Free energy of the four-state Potts model with couplings of both signs on the stacked checkerboard lattice with two types of bond

The infinite stacked checkerboard lattice has sites A and B in each cell (x,y,z). With a bare letter meaning cell 0, the bonds of type 1 are the translates of A–A(1,0,0), A–B, A–B(1,0,0), A–B(0,−1,0), A–B(1,−1,0) and B–B(0,1,0); those of type 2 are the translates of A–A(0,0,1) and B–B(0,0,1). Each site has one of the colours a, b, c, d, and δᵢⱼ is 1 for equal colours and 0 otherwise. The Boltzmann weight has a factor (2/5)^δᵢⱼ for each bond of type 1 and (6/5)^δᵢⱼ for each bond of type 2. Z sums these weights on a box of N sites with free boundaries. Bound p = lim (ln Z)/N, which is −βf per site.

Bounds are rounded outwards (lower ones down, upper ones up). Gaps and percentages come from the printed numbers.

The best product state found is uniform. By Gibbs–Bogoliubov, p is at least any state's entropy plus its mean log weight, here ln 4 + (3/4) ln(2/5) + (1/4) ln(6/5), so p ≥ 0.7446.

Order the sites by z, then y, then x, then letter, and write the weight as a product of one factor W per site, which depends on that site and on a few earlier ones, its shield. Summing over the last site turns its W into a number R(shield), and so on backwards, so each site multiplies Z by between min R and max R. Moving a positive factor from some sites in one W to their translates in another leaves p unchanged, and can make R more even. Each site is numbered 0, and its shield 1, 2, … is the first k of its list.
A: A(−1,0,0), B(1,−1,0), B(0,−1,0), A(0,0,−1), B(2,−1,0), B(1,0,−1), A(1,0,−1), B(0,0,−1)
B: A, A(−1,0,0), B(0,−1,0), B(0,0,−1), B(−1,0,0), B(0,1,−1), A(0,1,−1), A(−1,1,−1)
Shield states are listed up to permuting the colours.

With nothing moved, only the sites that interact with site 0 matter.
A: W = (2/5)^(δ₀₁ + δ₀₂ + δ₀₃) · (6/5)^δ₀₄, so R(aaaa) = 1923/625, R(aaab) = 8/125 + 6/5 + 2 = 408/125, R(aaba) = R(abaa) = R(abbb) = 324/125, R(aabb) = R(abab) = R(abba) = 66/25, R(aabc) = R(abac) = R(abbc) = 69/25, R(abca) = R(abcb) = R(abcc) = 12/25 + 2×2/5 + 1 = 57/25, R(abcd) = 12/5.
B: W = (2/5)^(δ₀₁ + δ₀₂ + δ₀₃) · (6/5)^δ₀₄, so R(aaaa) = 1923/625, R(aaab) = 8/125 + 6/5 + 2 = 408/125, R(aaba) = R(abaa) = R(abbb) = 324/125, R(aabb) = R(abab) = R(abba) = 66/25, R(aabc) = R(abac) = R(abbc) = 69/25, R(abca) = R(abcb) = R(abcc) = 12/25 + 2×2/5 + 1 = 57/25, R(abcd) = 12/5.
Hence 57/25 × 57/25 ≤ e^(2p) ≤ 408/125 × 408/125, and 0.824 ≤ p ≤ 1.183.

At k = 4, move factors from 1,3 of A to 0,2 of A; 1,2 of B to 0,1 of A; 1,3 of B to 0,3 of A and 2,3 of B to 0,2 of A.
A: W = (2/5)^(δ₀₁ + δ₀₂ + δ₀₃) · (6/5)^δ₀₄ · (8/7)^(δ₀₂ − δ₁₃) · (10/9)^(δ₀₁ + δ₀₂ + δ₀₃), so R(aaaa) = 2.730, R(aaab) = 0.088 + 1.050 + 2×0.875 = 2.888, R(aaba) = R(abbb) = 2.715, R(aabb) = R(abba) = 2.759, R(aabc) = R(abbc) = 2.870, R(abaa) = 0.2074 + 0.4444 + 2×0.8750 ≈ 2.402, R(abab) = 2.456, R(abac) = 2.542, R(abca) = R(abcc) = 2.486, R(abcb) = 2.498, R(abcd) = 2.597.
B: W = (2/5)^(δ₀₁ + δ₀₂ + δ₀₃) · (6/5)^δ₀₄ · (9/10)^(δ₁₂ + δ₁₃ + δ₂₃), so R(aaaa) = 0.056 + 3×0.729 = 2.243, R(aaab) = 2.379, R(aaba) = R(abaa) = R(abbb) = 2.333, R(aabb) = R(abab) = R(abba) = 2.376, R(aabc) = R(abac) = R(abbc) = 0.144 + 0.360 + 1.080 + 0.900 = 2.484, R(abca) = R(abcb) = R(abcc) = 2.280, R(abcd) = 2.400.
Hence, rounding outwards, 2.401 × 2.242 ≤ e^(2p) ≤ 2.888 × 2.484, and 0.841 ≤ p ≤ 0.986.

At k = 5, move factors from 1,2 of A to 0,5 of A; 1,3 of A to 0,2 of A; 2,3 of A to 0,5 of B; 1,2 of B to 0,1 of A; 1,3 of B to 0,3 of A and 2,3 of B to 0,2 of A.
A: W = (2/5)^(δ₀₁ + δ₀₂ + δ₀₃) · (6/5)^δ₀₄ · (14/13)^(δ₀₅ − δ₁₂ − δ₂₃) · (13/12)^(δ₀₂ − δ₁₃) · (11/10)^(δ₀₁ + δ₀₂ + δ₀₃). The 51 sums run from R(abcac) = 0.528 + 0.477 + 0.474 + 1 = 2.479 to R(abacc) = 0.179 + 0.440 + 1.193 + 0.923 = 2.735.
B: W = (2/5)^(δ₀₁ + δ₀₂ + δ₀₃) · (6/5)^δ₀₄ · (14/13)^δ₀₅ · (10/11)^(δ₁₂ + δ₁₃ + δ₂₃). The 51 sums run from R(abcab) = 0.480 + 0.431 + 0.400 + 1 = 2.311 to R(aabcc) = 0.145 + 0.364 + 1.175 + 0.909 = 2.593.
Hence, rounding outwards, 2.478 × 2.310 ≤ e^(2p) ≤ 2.735 × 2.594, and 0.872 ≤ p ≤ 0.980.

Next, arbitrary moved factors are optimized for each side separately, the lower one by a local search. The upper bound is then the Markov entropy decomposition, which replaces the entropy per site by that of a site given its shield. Gaps are relative to Δ = p − 0.7447, the gain over uniformly random states, which is 0.170 at the midpoint of the best bounds.
k | shield states | p ≥ | p ≤ | gap/Δ | time
4 | 30 | 0.869 | 0.971 | 60% | 0.05 s
5 | 102 | 0.882 | 0.955 | 43% | 0.07 s
6 | 374 | 0.883 | 0.948 | 38% | 0.1 s
7 | 1,430 | 0.885 | 0.940 | 32% | 0.4 s
8 | 5,590 | 0.899 | 0.930 | 18% | 2 s

Adding B(0,0,−1) for A and A(−1,1,−1) for B at k = 8 divides the gap by 1.8, while adding B(1,0,−1) for A and B(0,1,−1) for B at k = 6 removes 11% of it. The Bethe approximation, 0.9475, lies 10% of Δ above the best upper bound. At k = 6, the upper bound is 1.183 with nothing moved, no better with one-site factors, 0.952 with pairs and 0.948 with triples, as with all factors.

The local distribution that attains the k = 8 upper bound has, uncertified, ⟨δᵢⱼ⟩ = 0.135 on type 1 and ⟨δᵢⱼ⟩ = 0.323 on type 2, against 0.250 and 0.250 in the product state. With the weight (6/5)^(δᵢⱼ) changed to w^(δᵢⱼ), the bounds on p are these.
w | product state ≥ | k = 6 ≥ | k = 6 ≤
10/11 | 0.675 | 0.822 | 0.864
11/10 | 0.722 | 0.870 | 0.912
8/7 | 0.732 | 0.875 | 0.928
6/5 | 0.744 | 0.883 | 0.948
5/4 | 0.754 | 0.889 | 0.966
4/3 | 0.770 | 0.900 | 0.994
5/3 | 0.826 | 0.942 | 1.101